Ground state of a quantum graph with two independent loops and four Dirichlet ends

The wires are AB, AC, AL, BD, CE, CF, DK, FG, FI, GH, GJ, JK, JL, BO, DO, KO, LO of length 1. On each, the Hamiltonian is −d²/dx². At an end marked O, ψ = 0. At the vertices A to L, ψ is continuous and its outgoing slopes add up to zero. Bound the lowest level λ₁.

Bounds are rounded outwards (lower ones down, upper ones up), and the tabulated energies are rounded up. Gaps come from the printed bounds.

The total length is 17, and cutting CE, FI or GH would isolate a part from O, so rearrangement onto an interval with one free end gives λ₁ ≥ π²/1156 ≥ 0.00853.

The torsion function w solves −w″ = 1. Its vertex values, named after the vertices, obey Σ(own − neighbour's)/ℓ = Σℓ/2, summed over a vertex's wires, of lengths ℓ:

6A − 2B − 2C − 2L = 3
−2A + 6B − 2D = 3
−2A + 6C − 2E − 2F = 3
−2B + 6D − 2K = 3
−2C + 2E = 1
−2C + 6F − 2G − 2I = 3
−2F + 6G − 2H − 2J = 3
−2G + 2H = 1
−2F + 2I = 1
−2G + 6J − 2K − 2L = 3
−2D − 2J + 6K = 3
−2A − 2J + 6L = 3

So (A, B, C, D, E, F, G, H, I, J, K, L) = (246, 138, 360, 111, 379, 398, 360, 379, 417, 246, 138, 183)/38.

wire | ℓ | w, with x from the first end | maximum | ∫w | ∫w²
AB | 1 | 123/19 − 89x/38 − x²/2 | 123/19 at A | 5.136 | 27.053
AC | 1 | 123/19 + 7x/2 − x²/2 | 180/19 at C | 8.057 | 65.667
AL | 1 | 123/19 − 22x/19 − x²/2 | 123/19 at A | 5.728 | 33.041
BD | 1 | 69/19 − 4x/19 − x²/2 | 69/19 at B | 3.360 | 11.331
CE | 1 | 180/19 + x − x²/2 | 379/38 at E | 9.807 | 96.200
CF | 1 | 180/19 + 3x/2 − x²/2 | 199/19 at F | 10.057 | 101.228
DK | 1 | 111/38 + 23x/19 − x²/2 | 69/19 at K | 3.360 | 11.331
FG | 1 | 199/19 − x/2 − x²/2 | 199/19 at F | 10.057 | 101.228
FI | 1 | 199/19 + x − x²/2 | 417/38 at I | 10.807 | 116.814
GH | 1 | 180/19 + x − x²/2 | 379/38 at H | 9.807 | 96.200
GJ | 1 | 180/19 − 5x/2 − x²/2 | 180/19 at G | 8.057 | 65.667
JK | 1 | 123/19 − 89x/38 − x²/2 | 123/19 at J | 5.136 | 27.053
JL | 1 | 123/19 − 22x/19 − x²/2 | 123/19 at J | 5.728 | 33.041
BO | 1 | 69/19 − 119x/38 − x²/2 | 69/19 at B | 1.899 | 4.707
DO | 1 | 111/38 − 46x/19 − x²/2 | 111/38 at D | 1.544 | 3.096
KO | 1 | 69/19 − 119x/38 − x²/2 | 69/19 at K | 1.899 | 4.707
LO | 1 | 183/38 − 82x/19 − x²/2 | 183/38 at L | 2.491 | 8.140

For a positive function, the least value of −w″/w is a lower bound (Barta), so λ₁ ≥ 1/max w ≥ 0.09112. As a trial state, w gives λ₁ ≤ ∫w/∫w² ≈ 102.93/806.50, at most 0.1277.

A bound on λ₂ comes from the trace of the Green function. Between vertices it is the inverse R of the conductance matrix, and 494R has the lower triangle

A: 387
B: 155 251
C: 330 136 672
D: 78 104 78 234
E: 330 136 672 78 1166
F: 273 117 520 78 520 767
G: 216 98 368 78 368 520 672
H: 216 98 368 78 368 520 672 1166
I: 273 117 520 78 520 767 520 520 1261
J: 159 79 216 78 216 273 330 330 273 387
K: 79 61 98 104 98 117 136 136 117 155 251
L: 182 78 182 52 182 182 182 182 182 182 78 286

Setting ψ = 0 at all vertices lowers no level, and reduces Σ1/λₙ by T = Σℓ(Rᵤᵤ + Rᵤᵥ + Rᵥᵥ)/3 = (793 + 1389 + 855 + 589 + 2510 + 1959 + 589 + 1959 + 2795 + 2510 + 1389 + 793 + 855 + 251 + 234 + 251 + 286)/1482 = 27/2. It leaves the lowest levels π² and π². So 1/λ₁ ≤ T + 1/π², or λ₁ ≥ 0.07352, and 1/λ₂ ≤ T + 2/π² − 1/0.1277, or λ₂ ≥ 0.17.

With more digits, the energy of w is 102.930/806.504 ≈ 0.12762, and its variance is 17/806.504 − 0.12762² ≈ 0.00479. Temple's bound is 0.12762 − 0.00479/(0.17 − 0.12762), so λ₁ ≥ 0.0145, no better than Barta's 0.09112. Each further step solves −v″ = w and replaces w by v. The table gives its energy and variance, and Temple's bound both with λ₂ ≥ 0.17 and with λ₂ ≥ 0.651, which an exact count of levels proves.

step | upper | variance | lower, with 0.17 | with 0.651 | smaller gap/upper | time so far
1 | 0.12763 | 0.00479 | 0.0145 | 0.1184 | 7.2% | <1 ms
2 | 0.122885 | 7.76×10⁻⁵ | 0.12123 | 0.12273 | 0.13% | 4 ms
3 | 0.1227680 | 1.98×10⁻⁶ | 0.1227260 | 0.1227642 | 0.0031% | 6 ms
4 | 0.122764962 | 5.163×10⁻⁸ | 0.122763868 | 0.122764864 | 8.0×10⁻⁵% | 9 ms